Ising model on the simple cubic lattice, with J₁, J₃, J₄ and J₆

The infinite simple cubic lattice consists of the integer points (x, y, z), with metric R² = x² + y² + z². Each site has a spin σ = ±1, and H = Σ J σᵢσⱼ, counting each pair once, with couplings labelled by symmetry class.

class | R² | example | pairs per site
1 | 1 | (0,0,0) to (1,0,0) | 3
3 | 3 | (0,0,0) to (1,1,1) | 4
4 | 4 | (0,0,0) to (2,0,0) | 3
6 | 6 | (0,0,0) to (2,1,1) | 12

Bound the ground-state energy per site, E₀, for (J₁, J₃, J₄, J₆) = (−4, −1, −1, 2), (3, −1, −2, 1), (8, 2, 7, 1) and (−2, 1, 1, 2).

With spatial averages C = ⟨σᵢσⱼ⟩, the energy per site is E = 3J₁C₁ + 4J₃C₃ + 3J₄C₄ + 12J₆C₆. An inequality that holds in every state of a small cluster can be averaged over all the cluster's symmetry images. That makes it a linear constraint on these moments in any configuration, periodic or not. Below, a, b, c, … are the values on a cluster's sites, in order, and brackets give the classes of their pairs. Each step adds a constraint that the last optimum violates, and minimizes E again. The steps were picked from a wider search, with the final certificate known.

For (−4, −1, −1, 2), E = −12C₁ − 4C₃ − 3C₄ + 24C₆. Term by term, E ≥ −43 at the moments (C₁, C₃, C₄, C₆) = (1, 1, 1, −1).
On the equilateral triangle a (1,2,0), b (0,0,1), c (2,1,2) [all pairs in class 6], ⟨(a+b+c)²⟩ = 3 + 6C₆ ≥ 1, as the sum is odd, so L₁ = 1 + 3C₆ ≥ 0. It was −2 at the last optimum; now linear programming gives E ≥ −27 at (1, 1, 1, −1/3).
On the triangle a (0,0,0), b (1,0,0), c (2,1,1) [ab in class 1; bc in 3; ac in 6], (a−b+c)² ≥ 1 gives L₂ = 1 − C₁ − C₃ + C₆ ≥ 0. It was −4/3; now E ≥ −65/3 at (1, −1/3, 1, −1/3).
On the tetrahedron a (0,0,1), b (2,1,0), c (0,1,0), d (0,0,0) [cd, da in 1; bc in 4; ab in 6], one of a ≠ b, b = c, c = d, d = a must fail. Their failure rates obey (1 + C₆)/2 + (1 − C₄)/2 + 2(1 − C₁)/2 ≥ 1, or L₃ = 2 − 2C₁ − C₄ + C₆ ≥ 0. It was −4/3; now E ≥ −53/3 at (1, −1/3, −1/3, −1/3).
On (0,0,0), (1,0,0), (2,0,0) [ab, bc in 1; ac in 4], (a−b+c)² ≥ 1 gives L₄ = 1 − 2C₁ + C₄ ≥ 0. It was −4/3; now E ≥ −17 at (2/3, 0, 1/3, −1/3).
The certificate is E + 17 = (11/2)L₁ + 4L₂ + (7/2)L₃ + (1/2)L₄, in which no term is negative. From above, a search of periodic cells suggests σ = −1 only where z ≡ 0, 1 mod 4 (4-site cell). Per cell 2 of 12, 8 of 16, 4 of 12 and 32 of 48 pairs are antiparallel, which matches the optimum, so E₀ = −17.
Relative to the ordering energy (a uniformly random configuration’s energy minus this one’s), 17, the gap went 153%, 59%, 27%, 3.9%, 0, and dropping one constraint reopens it to 65% (L₁), 24% (L₂), 27% (L₃) or 3.9% (L₄). As C₃ = (1/4)L₁ − L₂ + (1/4)L₃ + (1/4)L₄, any configuration within ε of E₀ has −(1/4)ε ≤ C₃ ≤ (1/2)ε.

For (3, −1, −2, 1), E = 9C₁ − 4C₃ − 6C₄ + 12C₆. With L₁ to L₄, E ≥ −23 at (−1, 1, 1, −1/3).
On the sites of L₂, (a+b−c)² ≥ 1 gives L₅ = 1 + C₁ − C₃ − C₆ ≥ 0. It was −2/3; now E ≥ −61/3 at (−1, 1/3, 1, −1/3).
On the tetrahedron a (0,1,0), b (2,1,0), c (0,0,1), d (0,0,0) [cd, da in 1; ab in 4; bc in 6], one of a = b, b ≠ c, c ≠ d, d ≠ a must fail. Their failure rates obey (1 − C₄)/2 + (1 + C₆)/2 + 2(1 + C₁)/2 ≥ 1, or L₆ = 2 + 2C₁ − C₄ + C₆ ≥ 0. It was −4/3; now E ≥ −17 at (−1/3, 1, 1, −1/3).
The certificate is E + 17 = (5/2)L₁ + (9/2)L₆ + 4(1 − C₃) + (3/2)(1 − C₄). Take σ = −1 only where y + z ≡ 0 mod 2 (2-site cell). Per cell 4 of 6, 0 of 8, 0 of 6 and 16 of 24 pairs are antiparallel, which matches the optimum, so E₀ = −17.
Relative to the ordering energy, 17, the gap went 35%, 20%, 0, and dropping one constraint reopens it to 12% (L₁) or 20% (L₆). For general couplings the multipliers are (8J₆ − J₁)/2 on L₁, 3J₁/2 on L₆, −4J₃ on (1 − C₃) and (−3J₁ − 6J₄)/2 on (1 − C₄). Varying J₆ alone, the proof holds for J₆ ≥ 3/8.

For (8, 2, 7, 1), E = 24C₁ + 8C₃ + 21C₄ + 12C₆. With L₁ to L₆, E ≥ −57 at (−1, −1, −1, −1/3).
On the sites of L₄, (a+b+c)² ≥ 1 gives L₇ = 1 + 2C₁ + C₄ ≥ 0. It was −2; now E ≥ −33 at (0, −1, −1, −1/3).
On (0,0,0), (2,0,0), (1,2,1) [ab in 4; ac, bc in 6], (a+b+c)² ≥ 1 gives L₈ = 1 + C₄ + 2C₆ ≥ 0. It was −2/3; now E ≥ −29 at (0, −1, −1, 0).
On (0,0,0), (2,0,0), (1,1,1) [ac, bc in 3; ab in 4], (a+b+c)² ≥ 1 gives L₉ = 1 + 2C₃ + C₄ ≥ 0. It was −2; now E ≥ −65/3 at (−1/3, −1/3, −1/3, −1/3).
On a (1,0,−1), b (0,−1,0), c (2,−1,0), d (0,1,0), e (2,1,0), f (−1,0,1), g (0,0,1), k (1,0,1), add these lines, whose means follow the arrows:
  fg + gk → 2C₁
  ab + ac + ad + ae + bf + bk + ck + df + dk + ek → 10C₃
  2ak + bd + ce + fk → 5C₄
  cg + eg → 2C₆
Over 2⁸ states the least sum is −5, so L₁₀ = 5 + 2C₁ + 10C₃ + 5C₄ + 2C₆ ≥ 0. It was −4/3; now E ≥ −21 at (0, 0, −1, 0).
The certificate is E + 21 = (56/5)L₇ + (26/5)L₈ + (4/5)L₁₀ + (3/5)(1 + C₄). Take σ = −1 only where x + y − z ≡ 0, 1 mod 4 (4-site cell). Per cell 6 of 12, 8 of 16, 12 of 12 and 24 of 48 pairs are antiparallel, which matches the optimum, so E₀ = −21.
Relative to the ordering energy, 21, the gap went 171%, 57%, 38%, 3.2%, 0, and dropping one constraint reopens it to 94% (L₇), 17% (L₈) or 3.2% (L₁₀). The simpler choice of σ = −1 only where x + y + z ≡ 0 mod 2 (2-site cell, rock-salt order) has moments (−1, −1, 1, 1), so the certificate's nonzero terms are L₈ = 4 and 1 + C₄ = 2, and it lies (26/5)·4 + (3/5)·2 = 22 above the lower bound.

For (−2, 1, 1, 2), E = −6C₁ + 4C₃ + 3C₄ + 24C₆. With L₁ to L₁₀, E ≥ −41/3 at (2/3, −2/3, 1/3, −1/3).
On a (0,0,−1), b (−1,−1,0), c (0,−1,0), d (1,−1,0), e (−1,0,0), f (0,0,0), g (1,0,0), k (−1,1,0), l (0,1,0), m (1,1,0), o (0,−1,1), p (−1,0,1), r (0,0,1), s (1,0,1), t (0,1,1), add:
  −2(af + bc + be + cd + cf + dg + ef + ek + fg + fl + fr + gm + kl + lm) → −28C₁
  3(ab + ad + ak + am) + br + dr + kr + mr → 16C₃
  2(ar + bd + bk + dm + km) → 10C₄
  bs + bt + dp + dt + ko + ks + mo + mp → 8C₆
  ce + cg + el + gl − (ac + ae + ag + al) → 0, in a further class 2, with R² = 2
  ao + ap + as + at − (ct + es + gp + lo) → 0, in a further class 5, with R² = 5
Over 2¹⁵ states the least sum is −18, so L₁₁ = 9 − 14C₁ + 8C₃ + 5C₄ + 4C₆ ≥ 0. It was −16/3; now E ≥ −1375/117 at (29/117, −37/117, −1/3, −1/3).
On a (1,0,0), b (0,1,0), c (1,1,0), d (2,1,0), e (1,2,0), f (0,0,1), g (1,0,1), k (2,0,1), l (0,1,1), m (2,1,1), o (0,2,1), p (1,2,1), r (2,2,1), s (1,0,2), t (0,1,2), u (1,1,2), v (2,1,2), w (1,2,2), add:
  −5(ac + ag + bc + bl + cd + ce + dm + ep + fg + fl + gk + gs + km + lo + lt + mr + mv + op + pr + pw + su + tu + uv + uw) → −120C₁
  3(al + am + bg + bp + cf + ck + co + cr + dg + dp + el + em + fu + gt + gv + ku + ls + lw + ms + mw + ou + pt + pv + ru) → 72C₃
  6(ae + as + bd + bt + dv + ew + fk + fo + kr + or + sw + tv) → 72C₄
  7(ao + ar + at + av + bk + br + bs + bw + df + do + ds + dw + ef + ek + et + ev + fv + fw + kt + kw + os + ov + rs + rt) → 168C₆
  2(ab + ad + af + ak + be + bf + bo + de + dk + dr + eo + er + fs + ft + ks + kv + ot + ow + rv + rw + st + sv + tw + vw) − 4(cg + cl + cm + cp + gl + gm + gu + lp + lu + mp + mu + pu) → 0, in class 2
Over 2¹⁸ states the least sum is −120, so L₁₂ = 5 − 5C₁ + 3C₃ + 3C₄ + 7C₆ ≥ 0. It was −61/117; now E ≥ −1023/89 at (74/267, −49/89, 11/89, −1/3).
On a (0,−1,−1), b (−1,0,−1), c (0,0,−1), d (1,0,−1), e (0,1,−1), f (−1,−1,0), g (0,−1,0), k (1,−1,0), l (−1,0,0), m (0,0,0), o (1,0,0), p (−1,1,0), r (0,1,0), s (1,1,0), t (0,−1,1), u (−1,0,1), v (0,0,1), w (1,0,1), β (0,1,1), add:
  −5(ac + ag + bc + bl + cd + ce + do + er + fg + fl + gk + gt + ko + lp + lu + os + ow + pr + rs + rβ + tv + uv + vw + vβ) − 6(cm + gm + lm + mo + mr + mv) → −156C₁
  6(al + ao + bg + br + cf + ck + cp + cs + dg + dr + el + eo + fv + gu + gw + kv + lt + lβ + ot + oβ + pv + ru + rw + sv) → 144C₃
  9(ae + at + bd + bu + dw + eβ + fk + fp + ks + ps + tβ + uw) + 6(cv + gr + lo) → 126C₄
  10(ap + as + au + aw + bk + bs + bt + bβ + df + dp + dt + dβ + ef + ek + eu + ew + fw + fβ + ku + kβ + pt + pw + st + su) → 240C₆
  2(ab + ad + af + ak + be + bf + bp + de + dk + ds + ep + es + ft + fu + kt + kw + pu + pβ + sw + sβ + tu + tw + uβ + wβ) − 4(cg + cl + co + cr + gl + go + gv + lr + lv + or + ov + rv) → 0, in class 2
Over 2¹⁹ states the least sum is −174, so L₁₃ = 29 − 26C₁ + 24C₃ + 21C₄ + 40C₆ ≥ 0. It was −192/89; now E ≥ −125/11 at (14/33, −3/11, 1/11, −1/3).
The certificate is E + 125/11 = (72/11)L₁ + (3/11)L₁₁ + (4/33)L₁₂ + (2/33)L₁₃. Take σ = +1 only at (0,0,−1), (1,0,−1), (0,−1,0), (−1,0,0), (0,0,0), (1,0,0), (2,0,0), (2,1,0), (2,2,0), (−1,0,1), (0,0,1), (1,0,1), (2,0,1), (−1,0,2), (0,0,2), (1,0,2), (2,0,2), (−1,1,2), (0,1,2), (−1,2,2), (0,2,2), (0,0,3), (1,0,3), (0,1,3), (0,0,4), (1,0,4), with periods (3,3,0), (3,0,3), (0,3,3) (54-site cell). Per cell 44 of 162, 136 of 216, 68 of 162 and 432 of 648 pairs are antiparallel, and the moments are (37/81, −7/27, 13/81, −1/3), so −125/11 ≤ E₀ ≤ −305/27. The gap, (4/33)·(7/81) + (2/33)·(76/81) = 20/297, comes from L₁₂ = 7/81 and L₁₃ = 76/81. The search did not close it.
Relative to the ordering energy, 305/27, the gap went 21%, 4.0%, 1.8%, 0.60%, and dropping one constraint widens it to 98% (L₁), 4.5% (L₁₁), 0.75% (L₁₂) or 1.8% (L₁₃). The simpler choice of σ = −1 only where z ≡ 0 mod 2 (2-site cell) has moments (1/3, −1, 1, −1/3), so the certificate's nonzero terms are L₁₂ = 1 and L₁₃ = 4, and it lies (4/33)·1 + (2/33)·4 = 4/11 above the lower bound.

The searches whose results were kept took 4 s.